Bottom of the lowest band, from local energies, in a simple cubic lattice with space group P2₁3

A particle in the infinite continuum has H = −∇² + V, where

V = 0.5 C₁ + 2 C₂ + 0.8 C₃
C₁ = sin(x + y) + sin(x − y) + cyclic
C₂ = sin x sin y sin z
C₃ = cos 2x + cos 2y + cos 2z

Lengths are in units of a/2π and energies of (2πħ/a)²/2m, for a cube of side a. Reciprocal vectors G = (h, j, l) have integer entries, and |G|² = h² + j² + l². Bound the least energy E₀, which is measured from V's mean. “+ cyclic” adds the two images, under x → y → z → x, of all the terms before it in its sum.

Bounds are rounded outwards (lower ones down, upper ones up). Percentages come from the printed numbers.

Term by term V ≥ −(0.5×6 + 2×1 + 0.8×3) = −7.4, and subdividing the cell proves V ≥ v = −4.68. To improve on E₀ ≥ −4.68, write H = (∇ + ∇S)†·(∇ + ∇S) + ε, with S real and periodic. Here ε = V + ∇²S − |∇S|² is the local energy of exp(−S). The first term is nonnegative and annihilates exp(−S), so min ε ≤ E₀ ≤ max ε (Barta).

Build S from C₁, C₂ and C₃. Each symmetrized wave C below has −∇²C = tC, so its coefficient in ∇Cᵢ·∇Cⱼ is that in CᵢCⱼ times (tᵢ + tⱼ − t)/2.

wave | t | size at most
C₁ | 2 | 6
C₂ | 3 | 1
C₃ | 4 | 3
C₄ = cos(2x + y) − cos(2x − y) + cyclic | 5 | 6
C₅ = sin 2x cos y sin z + cyclic | 6 | 3
C₆ = cos 2x sin y cos z + cyclic | 6 | 3
C₇ = cos(2x + 2y) + cos(2x − 2y) + cyclic | 8 | 6
C₈ = cos 2x sin 2y sin z + cyclic | 9 | 3
C₉ = sin(3x + y) + sin(3x − y) + cyclic | 10 | 6
C₁₀ = sin(3x + z) − sin(3x − z) + cyclic | 10 | 6
C₁₁ = sin 3x sin y sin z + cyclic | 11 | 3
C₁₂ = cos 2x cos 2y cos 2z | 12 | 1
C₁₃ = cos 4x + cos 4y + cos 4z | 16 | 3

C₁² = 3 + 4 C₅ − (1/2) C₇, so |∇C₁|² = 6 − 4 C₅ + C₇
C₁C₂ = −(1/4) C₄ − (1/2) C₈, so ∇C₁·∇C₂ = C₈
C₁C₃ = 2 C₆ + (1/2) C₉ + (1/2) C₁₀, so ∇C₁·∇C₃ = −C₉ − C₁₀
C₂² = 1/8 − (1/8) C₃ + (1/16) C₇ − (1/8) C₁₂, so |∇C₂|² = 3/8 − (1/8) C₃ − (1/16) C₇ + (3/8) C₁₂
C₂C₃ = −(3/2) C₂ + (1/2) C₁₁, so ∇C₂·∇C₃ = −3 C₂ − C₁₁
C₃² = 3/2 + C₇ + (1/2) C₁₃, so |∇C₃|² = 6 − 2 C₁₃

For S = s₁C₁ + s₂C₂ + s₃C₃, ε has mean −6 s₁² − 0.375 s₂² − 6 s₃², and its terms include C₁ times 0.5 − 2 s₁, C₂ times 2 − 3 s₂ + 6 s₂s₃ and C₃ times 0.8 − 4 s₃ + 0.125 s₂².

The coefficients 0.25, 2/3 and 0.2 would make ∇²S cancel V. Tuned for a term-by-term estimate, S = 0.15 C₁ + 0.2 C₃ gives
ε = −0.375 + 0.2 C₁ + 2 C₂ + 0.09 C₅ − 0.0225 C₇ + 0.06 C₉ + 0.06 C₁₀ + 0.08 C₁₃.
The waves add up to at most 4.5650 in size, so E₀ ≥ −4.940, which is no better than v.

Tuned for the true minimum, S = 0.15 C₁ + 0.71 C₂ + 0.13 C₃ gives
ε = −0.4254375 + 0.2 C₁ + 0.4238 C₂ + 0.3430125 C₃ + 0.09 C₅ + 0.00900625 C₇ − 0.213 C₈ + 0.039 C₉ + 0.039 C₁₀ + 0.1846 C₁₁ − 0.1890375 C₁₂ + 0.0338 C₁₃.
Subdivision proves −1.429 ≤ ε ≤ 1.04 everywhere.

Since min ε is concave in S, it can be maximized numerically, and then proved by subdivision. The listed waves join S in order of their terms' sizes in the last ε above. The shortfall is measured from the upper end of −0.8868 ≤ E₀ ≤ −0.8867, which Ritz's method and a Schur complement give in 580 fully symmetric functions (the ground state is positive, so it has that symmetry).

waves in S | rounded coefficients of C₁, C₂, C₃ | E₀ ≥ | relative shortfall | time
C₁, C₂ and C₃ | 0.15, 0.71, 0.13 | −1.429 | 61% | 0.2 s
+ C₈, C₁₁ | 0.16, 0.71, 0.18 | −1.226 | 38% | 1.5 s
+ C₅, C₉, C₁₀ | 0.19, 0.80, 0.18 | −1.077 | 21% | 0.6 s
+ C₄, C₆, C₇, C₁₂, C₁₃ | 0.19, 0.85, 0.18 | −1.038 | 17% | 0.7 s
+ 13 more from the previous row's ε | 0.20, 0.87, 0.19 | −0.967 | 9.1% | 1.3 s

Second-order perturbation theory gives −0.5²×3/2 − 2²×(1/8)/3 − 0.8²×(3/2)/4 ≈ −0.7817, which is provably too high, by about 12% of |E₀|.

Scale V by λ, and compare the first row's bound and relative shortfall with those of the Schur complement on the 5 functions of least t, which lowers λV among the rest to a floor proved afresh for each λ. Barta's bounds use the unrounded coefficients.

λ | E₀ at most | floor of λV | rounded coefficients in S | Barta | Schur
0.25 | −0.051280 | −1.17 | 0.057, 0.18, 0.048 | −0.1136 (122%) | −0.051361 (0.16%)
1 | −0.8867 | −4.68 | 0.15, 0.71, 0.13 | −1.429 (61%) | −1.040 (17%)
4 | −9.73 | −18.8 | 0.30, 1.7, 0.28 | −10.76 (11%) | −15.60 (60%)
16 | −56.1 | −74.9 | 0.60, 3.6, 0.60 | −57.4 (2.3%) | −80.4 (43%)

Barta's bound is the higher only at λ = 4 and 16.